Effective mass along ∇x from the ground state's density, in a rectangular lattice with plane group p2mm

In the infinite continuum, H = −∇² + (∇²√ρ)/√ρ has ground state √ρ, where

ρ = 1 − 0.3 C₁ − 0.6 C₂
C₁ = cos y
C₂ = cos x cos y

The coordinates are the phases of the reciprocal basis vectors, in which ∇² = ∂x² + 0.5∂y². For small k along ∇x the lowest band is φ|k|². Bound φ = m/m*, which is also a mean-field condensate's superfluid fraction at this density.

Bounds are rounded outwards (lower ones down, upper ones up). Percentages come from the printed numbers.

For periodic u, the state √ρ exp(iκ(x + u)) has energy κ²J, where J = ⟨ρ|∇(x + u)|²⟩ is a mean over the cell. The best u is exact to order κ², so φ = min J. Term by term, 0.1 ≤ ρ ≤ 1.9, so φ ≥ 0.1. By Cauchy–Schwarz, any conserved current also gives a lower bound. A uniform one gives φ ≥ 1/⟨1/ρ⟩ ≥ 0.77, and straight streamlines (Leggett) the mean of each line's harmonic mean, φ ≥ 0.88. At fixed x, ρ averages to 1, so no u(x) improves on φ ≤ 1.

Any u has a residual r = ∇·ρ∇(x + u), and correcting it would lower J by exactly ⟨r (−∇·ρ∇)⁻¹ r⟩. Replacing ρ there by its extremes puts the minimum between J − R/0.1 and J − R/1.9, where R = ⟨r (−∇²)⁻¹ r⟩. These five waves are needed, with −∇²f = tf:

wave | t | mean square
f₁ = sin x cos y | 1.5 | 1/4
f₂ = sin x | 1 | 1/2
f₃ = sin x cos 2y | 3 | 1/4
f₄ = sin 2x | 4 | 1/2
f₅ = sin 2x cos 2y | 6 | 1/4

∇x·∇C₁ = 0 and ∇x·∇C₂ = −f₁. So u = 0 has r = 0.6 f₁ and R = 0.6²×(1/4)/1.5 ≈ 0.06000, giving 0.400 ≤ φ ≤ 0.969, which gains nothing from below. Next vary u in f₁.

−∇·(C₁∇f₁) = (1/2) f₂ + f₃
−∇·(C₂∇f₁) = (1/2) f₄ + (3/4) f₅

With coefficient c₁, J = 1 − 0.3 c₁ + 0.375 c₁². Near its minimum, u = 0.4 f₁ has J ≈ 0.9400 and
r = 0.06 f₂ + 0.12 f₃ + 0.12 f₄ + 0.18 f₅.
Then R ≈ 0.00615 (29% from f₄, 29% from f₂, 22% from f₅ and the rest from f₃), so 0.878 ≤ φ ≤ 0.937. The best u has the symmetry of ∇x·∇ρ, and all such waves up to a cutoff give:

symmetrized waves in u | J ≤ | φ ≥ | φ ≤ | width/(1 − φ) | time
2 with t ≤ 1.5 | 0.939 | 0.891 | 0.936 | 65% | 1 ms
5 with t ≤ 4.5 | 0.935 | 0.912 | 0.934 | 32% | 1 ms
11 with t ≤ 9.5 | 0.9313 | 0.9285 | 0.9312 | 3.9% | 1 ms
25 with t ≤ 24 | 0.93072 | 0.93040 | 0.93070 | 0.43% | 2 ms
57 with t ≤ 51 | 0.930639 | 0.930623 | 0.930639 | 0.023% | 3 ms
126 with t ≤ 114 | 0.93063520 | 0.93063496 | 0.93063519 | 0.00033% | 3 ms

So 1.07453490 ≤ m*/m ≤ 1.07453518. Second order in ρ − 1 gives 1 − 0.06000, which is provably too high, by about 14% of 1 − φ. Along ∇y, φ lies in [0.9144, 0.9145], so that direction is heavier.

Changing the modulation gives:

ρ | second order | certified φ
1 − 0.15 C₁ − 0.3 C₂ | 0.9850 | [0.9845, 0.9846]
1 − 0.6 C₂ | 0.9400 | [0.9363, 0.9364]
1 − 0.3 C₁ | 1 | 1